How a Zeeman field on C4 polarizes the rest of oxazole

Oxazole, C₃H₃NO, is the planar ring O–CH–N–CH–CH, numbered 1 to 5 in that order. The ring atoms lie on a circle in the yz plane, with z pointing from its centre to O1 and numbers increasing from +z towards +y, and outside bonds are radial. It has O1–C2 = 1.35, C2–N3 = 1.30, N3–C4 = 1.37, C4–C5 = 1.38, C5–O1 = 1.34 and C–H = 1.09 Å. Ĥ is the Coulomb Hamiltonian of 6 π electrons (30 more are frozen) in 5 orbitals: π₁² π₂² π₃² of Hartree–Fock (RHF) in cc-pVDZ, and the 2 virtual π combinations closest to the STO-3G space. Its rounded integrals define a finite-basis problem, not the continuum one. Energies are in Eh, with totals counted from E(RHF) = −244.641 Eh. The Fock levels are π₁ −0.662 (57% on O1), π₂ −0.447 (46% on N3), π₃ −0.337 (40% on C5), π₄ 0.235 (37% on C2) and π₅ 0.328 (39% on C4). Percentages are uncertified weights of orbitals on atoms and, below, of vectors in excitations i → a of the RHF determinant (only the largest are listed).

ψ is the lowest of 50 ¹A′ states (in Cs), with energy E₀. Let O_b be the π spin S_z on atom b, in Löwdin-orthogonalized projections of the valence STO-3G functions. Adding −εO_a to Ĥ, where a is C4, changes ⟨O_b⟩ by εR_b to first order. Bound R_b, first when b is O1. Bounds are rounded outwards. Widths are taken from the printed bounds; other table entries, intermediate steps and diagnostics use unrounded values.

As an exception, the self-response's ratio to the uncoupled one comes from the printed numbers. Its range is rounded outwards.

R_b = 2⟨f|K⁻¹|g⟩, where K = Ĥ − E₀, and f and g are O_aψ and O_bψ, both triplets. An untimed diagonalization, then verified, supplies ψ and the gap in K ⪰ Δ for each symmetry in which f has a part:
symmetry | states | lowest state | Δ | f consists of | ‖f‖ | ‖g‖ | ⟨f, g⟩
³A′ | 45 | 82% π₃ → π₄ | 0.202 | 39% π₃ → π₅ and 29% π₂ → π₅ | 0.3986 | 0.2642 | −0.0078

For any x and y, with residuals r = f − Kx and s = g − Ky, J = ⟨f, y⟩ + ⟨x, s⟩ is off by ⟨r|K⁻¹|s⟩. As ‖2K⁻¹ − 1/Δ‖ ≤ 1/Δ, R_b lies in 2J + (⟨r, s⟩ ± ‖r‖‖s‖)/Δ (Barnsley–Robinson). With x = y = 0 this is (−0.007800 ± 0.3986×0.2642)/0.202 ≈ [−0.57, 0.49]. Taking x = f/ω, with f's mean excitation energy ω = 0.289, and y likewise, gives −0.0805 + (−0.0004617 ± 0.1558×0.06097)/0.202 ≈ [−0.130, −0.035]. Later rows make J stationary in larger spaces: the span of O_cψ over all atoms c, or excitations of the determinant. Widths are relative to the uncertified R_b = −0.0903.
x and y | dimension | ms | 2J | centre shift | ± | R_b | relative width | R_a
x = y = 0 | 0 | 0.6 | 0 | −0.039 | 0.521 | [−0.57, 0.49] | 1170% | [0.00, 1.58]
x ∝ f, y ∝ g | 1 | 0.5 | −0.0805 | −0.0023 | 0.047 | [−0.130, −0.035] | 105% | [1.10, 1.35]
span of all O_cψ | 4 | 0.9 | −0.0898 | −0.0011 | 0.0362 | [−0.128, −0.054] | 82% | [1.15, 1.35]
singles | 6 | 0.6 | −0.066 | −0.043 | 0.223 | [−0.34, 0.12] | 509% | [1.00, 1.94]
up to doubles | 24 | 0.6 | −0.081 | −0.02 | 0.173 | [−0.28, 0.08] | 399% | [1.05, 1.87]
up to triples | 42 | 0.8 | −0.09029 | 0.00014 | 0.00072 | [−0.0909, −0.0894] | 1.7% | [1.2145, 1.2157]

The 4 vectors made from the correlated ψ give an interval 4.9 times narrower than the 24 excitations of the determinant.

For all atoms, beside the uncertified sum over uncoupled RHF orbitals:
b | bonds from C4 | ⟨f, g⟩ | uncoupled | x ∝ f, y ∝ g | span of all O_cψ | up to triples | first of all the trial spaces to fix the sign
C4 | 0 | 0.1589 | 0.351 | [1.10, 1.35] | [1.15, 1.35] | [1.2145, 1.2157] | x ∝ f, y ∝ g
N3 | 1 | −0.0417 | −0.062 | [−0.39, −0.17] | [−0.39, −0.21] | [−0.28090, −0.27999] | x ∝ f, y ∝ g
C5 | 1 | −0.1210 | −0.257 | [−1.22, −0.91] | [−1.23, −0.99] | [−1.0702, −1.0685] | x ∝ f, y ∝ g
O1 | 2 | −0.0078 | −0.029 | [−0.130, −0.035] | [−0.128, −0.054] | [−0.0909, −0.0894] | x ∝ f, y ∝ g
C2 | 2 | 0.0116 | −0.002 | [0.06, 0.35] | [0.13, 0.36] | [0.2239, 0.2257] | x ∝ f, y ∝ g

Alternation of the sign with the number of bonds provably fails at O1. The uncoupled estimate has the wrong sign at C2. By the best bounds on R_a, the self-response is 3.46 to 3.47 times the uncoupled one.